When does the finite-range well (1 − 3r²)² first bind in four dimensions, ℓ = 0? Pointwise and averaged bounds

Take H = −∇² − g v(r) (ħ = 1, mass ½) in the continuum in four dimensions, with v(r) = (1 − 3r²)² for r < 1 and v = 0 beyond. Bound states with ℓ = 0 appear at g = g₁, g₂, …. Write the radial function at zero energy as f, and bound g₁ by iterating from f₀ = 1. Compare the start 1 − r⁴/3, and the case of ℓ = 1.

Bounds are rounded outwards (lower ones down, upper ones up), and Temple's parameter ρ is rounded down. Errors and gaps come from the printed numbers.

Let h = Gf be the bounded solution of −h″ − 3h′/r = v f on r ≤ 1 with h′(1) = −2h(1), which joins on to the radial function 1/r² outside. G has a positive kernel and eigenvalues 1/gⱼ, so g₁ lies between the extremes of f/Gf for any positive f (Collatz–Wielandt). Put fₙ₊₁ = Gfₙ.

v f₀ = 1 − 6r² + 9r⁴
f₁ = 1/4 − r²/8 + r⁴/4 − 3r⁶/16
f₀/f₁ has its minimum 1/(1/4) = 4 at r = 0, and has its maximum 1/(3/16) = 16/3 ≈ 5.3333 at r = 1.
v f₁ = 1/4 − 13r²/8 + 13r⁴/4 − 45r⁶/16 + 27r⁸/8 − 27r¹⁰/16
f₂ = 203/3840 − r²/32 + 13r⁴/192 − 13r⁶/192 + 9r⁸/256 − 9r¹⁰/320 + 9r¹²/896
f₁/f₂ has its minimum (1/4)/(203/3840) = 960/203 ≈ 4.7291 at r = 0, and has its maximum (3/16)/(13/336) = 63/13 ≈ 4.8462 at r = 1.

G is symmetric, so aᵢ₊ⱼ = ∫₀¹ r³ v fᵢ fⱼ dr depends only on i + j, and each aₖ/aₖ₊₁ is a Rayleigh quotient above g₁.
a₀ = 1/4 − 1 + 9/8 = 3/8 = 0.375
a₁ = 1/16 − 13/48 + 13/32 − 9/32 + 9/32 − 27/224 = 13/168 ≈ 0.07738095, a₀/a₁ = 63/13 ≈ 4.846154
a₂ = 6889/430080 ≈ 0.01601795, a₁/a₂ = 33280/6889 ≈ 4.830890
a₃ = 1223737/369008640 ≈ 0.003316283, a₂/a₃ = 5910762/1223737 ≈ 4.830092
a₄ ≈ 0.00068659483, a₃/a₄ ≈ 4.830043

Temple's inequality needs a number ρ ≤ g₂. Here Tr G = ∫₀¹ r v dr/2 = 1/4 = 0.25, so g₁ ≤ a₁/a₂ ≤ 4.831 gives g₂ ≥ 1/(1/4 − 1/4.831) ≥ 23.2. With ρ = 23.2, g₁ ≥ (ρaₖ₊₁ − aₖ)/(ρaₖ₊₂ − aₖ₊₁) if the numerator is positive, and k = 0 gives about 1.42024/0.294235. The row for fₙ gives the extremes of fₙ₋₁/fₙ, and then Temple's lower and Rayleigh's upper bound from the unrounded moments up to a₂ₙ, each pair with its relative gap.

iterate | least ratio | greatest | gap/g₁ | Temple | Rayleigh | gap/g₁
f₁ | 4.00 | 5.34 | 28% | 4.8268 | 4.83089 | 0.085%
f₂ | 4.72 | 4.847 | 2.6% | 4.8300306 | 4.8300434 | 0.00027%

A validated node count gives 4.830039909 < g₁ < 4.830039910, and g₂ ≈ 62.95. Measured from the middle of that interval, the last step divided the least ratio's error by 7.5 and Rayleigh's by 240. Knowing g₂ ≥ 62.9 would raise Temple's bound at f₂ to 4.83003931, and cut its error from 0.00019% to 0.000012%.

Starting instead from f₀ = 1 − r⁴/3:
v f₀ = 1 − 6r² + 26r⁴/3 + 2r⁶ − 3r⁸
f₁ = 71/360 − r²/8 + r⁴/4 − 13r⁶/72 − r⁸/40 + r¹⁰/40
f₀/f₁ has its minimum (2/3)/(17/120) = 80/17 ≈ 4.7059 at r = 1, and has an interior maximum just below 5.49 at r ≈ 0.51. Indeed f₀ − (80/17)f₁ = (1 − r²)²(11 + 112r² − 18r⁴ − 18r⁶)/153 ≥ 0.
v f₁ = 71/360 − 157r²/120 + 111r⁴/40 − 101r⁶/36 + 397r⁸/120 − 29r¹⁰/20 − 3r¹²/8 + 9r¹⁴/40
f₂ = 5417/134400 − 71r²/2880 + 157r⁴/2880 − 37r⁶/640 + 101r⁸/2880 − 397r¹⁰/14400 + 29r¹²/3360 + 3r¹⁴/1792 − r¹⁶/1280
f₁/f₂ has its minimum (17/120)/(2369/80640) = 11424/2369 ≈ 4.8223 at r = 1, and has its maximum (71/360)/(5417/134400) = 79520/16251 ≈ 4.8932 at r = 0.
a₀ = 1/4 − 1 + 25/24 + 2/5 − 53/108 − 1/21 + 1/16 = 3263/15120 ≈ 0.2158069
a₁ = 37117/831600 ≈ 0.04463324, a₀/a₁ = 179465/37117 ≈ 4.835116
a₂ ≈ 0.009240184, a₁/a₂ ≈ 4.830341
So a₁/a₂ gives g₁ ≤ 4.83035, an error of 0.0064% instead of 0.018%, and f₁/f₂ lies between 4.8222 and 4.894, a gap of 1.5% instead of 2.6%.

For ℓ = 1, the radial function is r f, −h″ − 5h′/r = v f with h′(1) = −4h(1), and aᵢ₊ⱼ = ∫₀¹ r⁵ v fᵢ fⱼ dr. From f₀ = 1:
v f₀ = 1 − 6r² + 9r⁴
f₁ = 1/8 − r²/12 + 3r⁴/16 − 3r⁶/20
f₀/f₁ has its minimum 1/(1/8) = 8 at r = 0, and has its maximum 1/(19/240) = 240/19 ≈ 12.632 at r = 1.
v f₁ = 1/8 − 5r²/6 + 29r⁴/16 − 81r⁶/40 + 207r⁸/80 − 27r¹⁰/20
f₂ = 79/6400 − r²/96 + 5r⁴/192 − 29r⁶/960 + 27r⁸/1280 − 207r¹⁰/11200 + 9r¹²/1280
f₁/f₂ has its minimum (1/8)/(79/6400) = 800/79 ≈ 10.127 at r = 0, and has its maximum (19/240)/(199/26880) = 2128/199 ≈ 10.693 at r = 1.
a₀ = 1/6 − 3/4 + 9/10 = 19/60 ≈ 0.3166667
a₁ = 1/48 − 5/48 + 29/160 − 27/160 + 207/1120 − 27/320 = 199/6720 ≈ 0.02961310, a₀/a₁ = 2128/199 ≈ 10.69347
a₂ = 70843/25344000 ≈ 0.002795257, a₁/a₂ = 5253600/495901 ≈ 10.59405
a₃ ≈ 0.0002640572, a₂/a₃ ≈ 10.58580
a₄ ≈ 0.00002494625, a₃/a₄ ≈ 10.58505
Tr G = 1/8 = 0.125 and g₁ ≤ a₁/a₂ ≤ 10.6 allow ρ = 32.6. Temple's quotient at f₂ is about 0.005813009/0.0005491904, so the moments give 10.58468 ≤ g₁ ≤ 10.585050, while f₁/f₂ lies between 10.12 and 10.70. These gaps are 0.0035% and 5.5% of the node count's g₁ ≈ 10.585.